A wire network of seven cells at flux 1/12 per square

1 1 2 ·
3 3 2 ·
4 5 6 7

Equal digits mark the unit squares of one cell, and thin wires follow the cells' outlines. With f = 1/12 flux quanta per square, bound the lowest eigenvalue λ of (−i d/ds − a)², where a is the vector potential along a wire and junctions are Kirchhoff. In a superconductor, λ sets the Little–Parks shift of Tc.

Bounds are rounded outwards (lower ones down, upper ones up). Percentages come from the printed bounds.

From the picture's lower left corner, the junctions are at A(2, 3), B(0, 2), C(2, 2), D(0, 1), E(1, 1), F(2, 1), G(3, 1), H(1, 0), I(2, 0), J(3, 0). A ring of length P whose flux is δ from an integer costs at least (2πδ/P)². Share out each wire's kinetic energy among rings:

cells enclosed | wires | P | flux | level | share | share×level ≥
4 | DE DH EH | 4 | 1/12 | π²/576 | 1/2 | 0.0085
7 | GJ GJ′ | 4 | 1/12 | π²/576 | 1/2 | 0.0085
1, 2, 3 | AB AG BD DE EF FG | 10 | 1/2 | π²/100 | 1/4 | 0.0246
1, 2, 5, 6 | AB AG BC CF EF EH GJ HI IJ | 14 | 1/2 | π²/196 | 1/4 | 0.0125
1, 2, 6, 7 | AB AG BC CF FI GJ′ IJ | 14 | 1/2 | π²/196 | 1/4 | 0.0125
1, 3, 4, 5 | AB AC BD CF DH FI HI | 10 | 1/2 | π²/100 | 1/4 | 0.0246
2, 3, 5, 6 | AC AG BC BD DE EH GJ HI IJ | 12 | 1/2 | π²/144 | 1/4 | 0.0171
3, 4, 5, 6, 7 | BC BD CF DH FG GJ′ HI IJ | 12 | 1/2 | π²/144 | 1/4 | 0.0171

No wire's shares may exceed 1 in all, and each wire collects share×level from every ring through it. The phase θ is for later.

wire | cells beside it | ℓ | θ = 2πf∫x dy | share used | cost per probability
AB | 1 | 3 | 0 | 1 | 0.0246 + 0.0125 + 0.0125 + 0.0246 = 0.0742
AC | 1, 2 | 1 | −π/3 | 1/2 | 0.0246 + 0.0171 = 0.0417
AG | 2 | 3 | −π | 1 | 0.0246 + 0.0125 + 0.0125 + 0.0171 = 0.0667
BC | 1, 3 | 2 | 0 | 1 | 0.0125 + 0.0125 + 0.0171 + 0.0171 = 0.0592
BD | 3 | 1 | 0 | 1 | 0.0246 + 0.0246 + 0.0171 + 0.0171 = 0.0834
CF | 2, 3 | 1 | −π/3 | 1 | 0.0125 + 0.0125 + 0.0246 + 0.0171 = 0.0667
DE | 3, 4 | 1 | 0 | 1 | 0.0085 + 0.0246 + 0.0171 = 0.0502
DH | 4 | 2 | 0 | 1 | 0.0085 + 0.0246 + 0.0171 = 0.0502
EF | 3, 5 | 1 | 0 | 1/2 | 0.0246 + 0.0125 = 0.0371
EH | 4, 5 | 1 | −π/6 | 1 | 0.0085 + 0.0125 + 0.0171 = 0.0381
FG | 2, 6 | 1 | 0 | 1/2 | 0.0246 + 0.0171 = 0.0417
FI | 5, 6 | 1 | −π/3 | 1/2 | 0.0125 + 0.0246 = 0.0371
GJ | 6, 7 | 1 | −π/2 | 1 | 0.0085 + 0.0125 + 0.0171 = 0.0381
GJ′ | 7 | 3 | −2π/3 | 1 | 0.0085 + 0.0125 + 0.0171 = 0.0381
HI | 5 | 1 | 0 | 1 | 0.0125 + 0.0246 + 0.0171 + 0.0171 = 0.0713
IJ | 6 | 1 | 0 | 1 | 0.0125 + 0.0125 + 0.0171 + 0.0171 = 0.0592

The cheapest wire bounds the whole, so λ ≥ 0.0371, set by EF and FI. From above, London's trial state has constant modulus. If its phase winds (0, 0, 0, 0, 0, 0, 0) times around the cells, its loop currents 2πj obey Kirchhoff's equations, with lengths as resistances and winding − flux as the source:

6j₁ − j₂ − 2j₃ = −1/6
−j₁ + 6j₂ − j₃ − j₆ = −1/6
−2j₁ − j₂ + 6j₃ − j₄ − j₅ = −1/6
−j₃ + 4j₄ − j₅ = −1/12
−j₃ − j₄ + 4j₅ − j₆ = −1/12
−j₂ − j₅ + 4j₆ − j₇ = −1/12
−j₆ + 4j₇ = −1/12

Thus j ≈ (−0.06565, −0.06304, −0.08209, −0.05940, −0.07216, −0.06383, −0.03679), and Σj×(right side) ≈ 0.05448. Times 4π², over the total length 24, this gives λ ≤ 0.08962. The windings (0, 1, 0, 0, 0, 0, 0) give the next-lowest value, 0.2044.

Solving on each wire gives an exact count. The levels below k² number Σ⌊kℓ/π⌋ plus the negative pivots of the Hermitian matrix with diagonal Σ cot kℓ and off-diagonals −Σexp(iθ)/sin kℓ.

Here every kℓ is below π, so only the pivots count.

k | pivots, A to J | count
0.2875 | 5.10, 5.44, 4.78, 5.50, 7.89, 8.91, 6.18, 4.39, 4.52, 0.0011 | 0
0.2876 | 5.09, 5.44, 4.78, 5.50, 7.88, 8.91, 6.18, 4.39, 4.51, −0.0023 | 1

The count gives 0.082656 ≤ λ ≤ 0.082714. The rings reach 45% of that upper bound, and London's exceeds it by 8.3%.

The three methods at this and other fields:

flux f | rings' bound, best shares | λ | London's bound | windings
1/20 | 0.0166 | 0.0315 to 0.0316 | 0.0323 | (0, 0, 0, 0, 0, 0, 0)
1/12 | 0.0387 | 0.082656 to 0.082714 | 0.0897 | (0, 0, 0, 0, 0, 0, 0)
1/10 | 0.0483 | 0.109 to 0.110 | 0.130 | (0, 0, 0, 0, 0, 0, 0)
1/5 | 0.0959 | 0.227 to 0.228 | 0.254 | (0, 0, 1, 0, 0, 0, 0)
3/10 | 0.103 | 0.244 to 0.245 | 0.349 | (0, 1, 1, 0, 0, 0, 0)
2/5 | 0.0631 | 0.172 to 0.173 | 0.356 | (1, 1, 1, 0, 0, 1, 0)
1/2 | 0.0746 | 0.117 to 0.118 | 0.306 | (1, 1, 1, 0, 1, 0, 1)